4-state Potts model on the A15 lattice, with J₁, J₂, J₃ and J₄

The infinite A15 lattice has sites (0,0,0), (2,2,2) of type A and (0,2,−1), (2,−1,0), (2,1,0), (0,2,1), (−1,0,2), (1,0,2) of type B, repeated with periods (4,0,0), (0,4,0) and (0,0,4), with metric R² = x² + y² + z². Each site has one of 4 colours s, and H = Σ J δ(sᵢ, sⱼ), counting each pair once, with couplings labelled by symmetry class.

class | R² | example | pairs per site
1 | 4 | (2,−1,0) to (2,1,0), B–B | 3/4
2 | 5 | (0,0,0) to (2,1,0), A–B | 3
3 | 6 | (2,1,0) to (0,2,1), B–B | 3
4 | 12 | (0,0,0) to (2,2,2), A–A | 1

Bound the ground-state energy per site, E₀, for (J₁, J₂, J₃, J₄) = (10, −7, 3, 1), (6, 4, 3, 1) and (4, 1, 4, −1).

With spatial averages P = ⟨δ(sᵢ, sⱼ)⟩, the energy per site is E = (3/4)J₁P₁ + 3J₂P₂ + 3J₃P₃ + J₄P₄. An inequality that holds in every state of a small cluster can be averaged over all the cluster's symmetry images. That makes it a linear constraint on these moments in any configuration, periodic or not. Below, a, b, c, … are the values on a cluster's sites, in order, and brackets give the classes of their pairs. Each step adds a constraint that the last optimum violates, and minimizes E again. The steps were picked from a wider search, with the final certificate known.

For (10, −7, 3, 1), E = (15/2)P₁ − 21P₂ + 9P₃ + P₄. Term by term, E ≥ −21 at the moments (P₁, P₂, P₃, P₄) = (0, 1, 0, 0).
On the triangle a (0,0,0), b (2,1,0), c (0,2,1) [ab, ac in class 2; bc in 3], weights −1, 1, 1 give ⟨Σ N²⟩ = 3 − 4P₂ + 2P₃ ≥ 1, or L₁ = 1 − 2P₂ + P₃ ≥ 0. Here N is the total weight of the sites of one colour, and 4 integers with a given sum have the least Σ N² when as equal as possible. It was −1 at the last optimum; now linear programming gives E ≥ −12 at (0, 1, 1, 0).
On the triangle a (2,−1,0), b (0,0,0), c (2,1,0) [ac in 1; ab, bc in 2], weights 1, −1, 1 give ⟨Σ N²⟩ = 3 + 2P₁ − 4P₂ ≥ 1, or L₂ = 1 + P₁ − 2P₂ ≥ 0. It was −1; now E ≥ −21/2 at (0, 1/2, 0, 0).
On the tetrahedron a (2,−1,0), b (0,0,0), c (2,1,0), d (1,0,2) [ac in 1; ab, bc, bd in 2; ad, cd in 3], weights 1, −1, 1, 1 give ⟨Σ N²⟩ = 4 + 2P₁ − 6P₂ + 4P₃ ≥ 1+1, or L₃ = 1 + P₁ − 3P₂ + 2P₃ ≥ 0. It was −1/2; now E ≥ −17/2 at (1/3, 2/3, 1/3, 0).
On (0,0,0), (2,1,0), (2,2,2) [ab, bc in 2; ac in 4], weights 1, −1, 1 give ⟨Σ N²⟩ = 3 − 4P₂ + 2P₄ ≥ 1, or L₄ = 1 − 2P₂ + P₄ ≥ 0. It was −1/3; now E ≥ −33/4 at (0, 1/2, 1/4, 0).
On a (0,0,0), b (2,1,0), c (0,2,1), d (1,0,2), e (2,2,2) [ab, ac, ad, be, ce, de in 2; bc, bd, cd in 3; ae in 4], weights −1, 1, 1, 1, −1 give ⟨Σ N²⟩ = 5 − 12P₂ + 6P₃ + 2P₄ ≥ 1, or L₅ = 2 − 6P₂ + 3P₃ + P₄ ≥ 0. It was −1/4; now E ≥ −8 at (0, 1/2, 1/4, 1/4).
The certificate is E + 8 = 3L₂ + 3L₃ + L₅ + (3/2)P₁, in which no term is negative. From above, a search of periodic cells suggests colour 1 where x + y − z ≡ 0 mod 3; colour 2 for 2; otherwise colour 3 (24-site cell). Per cell 0 of 18, 36 of 72, 18 of 72 and 6 of 24 pairs are alike, which matches the optimum, so E₀ = −8.
Relative to the ordering energy (a uniformly random configuration’s energy minus this one’s), −7/8 + 8 = 57/8, the gap went 182%, 56%, 35%, 7.0%, 3.5%, 0, and dropping one constraint reopens it to 42% (L₂), 21% (L₃) or 3.5% (L₅). For general couplings the multipliers are (−6J₂ − 9J₃ − 3J₄)/4 on L₂, (3J₃ − 3J₄)/2 on L₃, J₄ on L₅ and (3J₁ + 6J₂ + 3J₃ + 9J₄)/4 on P₁. Varying J₂ alone, the proof holds for −8 ≤ J₂ ≤ −5.

For (6, 4, 3, 1), E = (9/2)P₁ + 12P₂ + 9P₃ + P₄. With L₁ to L₅, E ≥ 0 at (0, 0, 0, 0).
On the sites of L₅, unit weights give ⟨Σ N²⟩ = 5 + 12P₂ + 6P₃ + 2P₄ ≥ 4+1+1+1, or L₆ = −1 + 6P₂ + 3P₃ + P₄ ≥ 0. It was −1; now E ≥ 1 at (0, 0, 0, 1).
On a (2,−1,0), b (0,0,0), c (2,1,0), d (1,0,2), e (3,0,2), f (2,2,2) [ac, de in 1; ab, bc, bd, cf, df, ef in 2; ad, ae, cd, ce in 3; bf in 4; af, be in a further class 5, with R² = 13], weights 2, 2, 1, 1, 1, −1 give ⟨Σ N²⟩ = 12 + 6P₁ + 10P₂ + 12P₃ − 4P₄ ≥ 4+4+1+1, or L₇ = 1 + 3P₁ + 5P₂ + 6P₃ − 2P₄ ≥ 0. It was −1; now E ≥ 23/17 at (0, 1/17, 0, 11/17).
On a (2,−1,0), b (0,0,0), c (2,1,0), d (0,2,1), e (1,0,2), f (3,0,2), g (2,2,2), with [ab] for δ(a, b), add these lines, whose means follow the arrows:
  [ac] + [ef] → 2P₁
  [ab] + [bc] + [bd] + [be] + [cg] + [dg] + [eg] + [fg] → 8P₂
  [ae] + [af] + [cd] + [ce] + [cf] + [de] → 6P₃
Over 4⁷ states the least sum is 1, so L₈ = −1 + 2P₁ + 8P₂ + 6P₃ ≥ 0. It was −9/17; now E ≥ 7/4 at (0, 1/8, 0, 1/4).
On a (−2,−1,0), b (2,−1,0), c (0,0,0), d (−2,1,0), e (2,1,0), f (0,−2,1), g (0,2,1), k (−1,0,2), l (1,0,2), add:
  2[kl] + [ad] + [be] → 4P₁
  2([cf] + [cg] + [ck] + [cl]) + [ac] + [bc] + [cd] + [ce] → 12P₂
  2([fk] + [fl] + [gk] + [gl]) + [af] + [ak] + [bf] + [bl] + [dg] + [dk] + [eg] + [el] → 16P₃
Over 4⁹ states the least sum is 2, so L₉ = −1 + 2P₁ + 6P₂ + 8P₃ ≥ 0. It was −1/4; now E ≥ 13/7 at (0, 1/14, 1/14, 5/14).
The certificate is E − 13/7 = L₆ + (3/7)L₈ + (3/7)L₉ + (39/14)P₁. Take colour 1 at (0,2,−3), (4,2,−3), (0,−2,−1), (0,0,0), (4,0,0), (−2,3,0), (2,3,0), (6,3,0), (−3,0,2), (7,0,2), (−6,2,2), (1,4,2), (0,2,3), (−2,3,4), (−1,0,6), (2,2,6); colour 2 at (1,0,−6), (0,2,−5), (1,0,−2), (2,2,−2), (−6,1,0), (−2,1,0), (6,1,0), (2,5,0), (0,−2,1), (3,0,2), (2,2,2), (−4,2,3), (−4,0,4), (0,0,4), (0,2,5), (3,0,6); colour 3 at (2,1,−4), (−1,0,−2), (5,0,−2), (4,2,−1), (−4,0,0), (2,1,0), (−4,2,1), (0,2,1), (2,−2,2), (−1,0,2), (5,0,2), (6,2,2), (−2,1,4), (2,1,4), (0,2,7), (0,0,8); otherwise colour 4, with periods (4,4,4), (4,−4,4), (8,0,−8) (64-site cell). Per cell 0 of 48, 16 of 192, 24 of 192 and 8 of 64 pairs are alike, and the moments are (0, 1/12, 1/8, 1/8), so 13/7 ≤ E₀ ≤ 9/4. The gap, (3/7)·(5/12) + (3/7)·(1/2) = 11/28, comes from L₈ = 5/12 and L₉ = 1/2. The search did not close it.
Relative to the ordering energy, 53/8 − 9/4 = 35/8, the gap went 51%, 29%, 21%, 11%, 9.0%, and dropping one constraint widens it to 17% (L₆), 11% (L₈) or 11% (L₉). The simpler choice of colour 1 at (0,0,0), (2,3,0), (3,0,2), (−2,2,2), (1,4,2), (0,−2,3), (2,1,4), (0,2,5); colour 2 at (−1,0,−2), (2,2,−2), (0,−2,−1), (4,0,0), (−2,3,0), (2,5,0), (0,2,1), (1,0,2); colour 3 at (3,0,−2), (0,2,−1), (2,−1,0), (−2,1,0), (0,−2,1), (5,0,2), (2,2,2), (0,0,4); otherwise colour 4, with periods (4,4,4), (4,−4,4), (−4,4,4) (32-site cell) has moments (0, 0, 1/4, 1/4), so the certificate's nonzero terms are L₈ = 1/2 and L₉ = 1, and it lies (3/7)·(1/2) + (3/7)·1 = 9/14 above the lower bound.

For (4, 1, 4, −1), E = 3P₁ + 3P₂ + 12P₃ − P₄. With L₁ to L₉, E ≥ −5/12 at (0, 1/6, 0, 11/12).
On (0,0,0), (2,1,0), (2,−2,2) [ab in 2; ac in 4; bc in 5], weights 1, 1, −1 give ⟨Σ N²⟩ = 3 + 2P₂ − 2P₄ − 2P₅ ≥ 1, or 1 + P₂ − P₄ − P₅ ≥ 0. On a (2,−1,0), b (0,0,0), c (2,1,0), d (1,0,2), e (3,0,2) [ac, de in 1; ab, bc, bd in 2; ad, ae, cd, ce in 3; be in 5], unit weights give ⟨Σ N²⟩ = 5 + 4P₁ + 6P₂ + 8P₃ + 2P₅ ≥ 4+1+1+1, or −1 + 2P₁ + 3P₂ + 4P₃ + P₅ ≥ 0. Adding these two cancels P₅ and leaves L₁₀ = 2P₁ + 4P₂ + 4P₃ − P₄ ≥ 0. It was −1/4; now E ≥ −1/4 at (0, 1/4, 0, 1).
The certificate is E + 1/4 = (3/4)L₁₀ + (3/2)P₁ + 9P₃ + (1/4)(1 − P₄). Take colour 1 at (−1,0,−2), (2,−1,0), (0,2,1), (5,0,2), (0,−2,3), (2,1,4); colour 2 at (3,0,−2), (0,2,−1), (−2,−1,0), (2,5,0), (4,2,1), (1,0,2); colour 3 at (1,0,−2), (−2,1,0), (2,3,0), (0,−2,1), (3,0,2), (0,2,3); otherwise colour 4, with periods (4,4,4), (4,−4,4), (−4,4,4) (32-site cell). Per cell 0 of 24, 24 of 96, 0 of 96 and 32 of 32 pairs are alike, which matches the optimum, so E₀ = −1/4.
Relative to the ordering energy, 17/4 + 1/4 = 9/2, the gap went 3.7%, 0, and dropping one constraint reopens it to 3.7% (L₁₀). As P₂ = 1/4 + (1/4)L₁₀ − (1/2)P₁ − P₃ − (1/4)(1 − P₄), any configuration within ε of E₀ has 1/4 − ε ≤ P₂ ≤ 1/4 + (1/3)ε.

The searches whose results were kept took 0.6 s.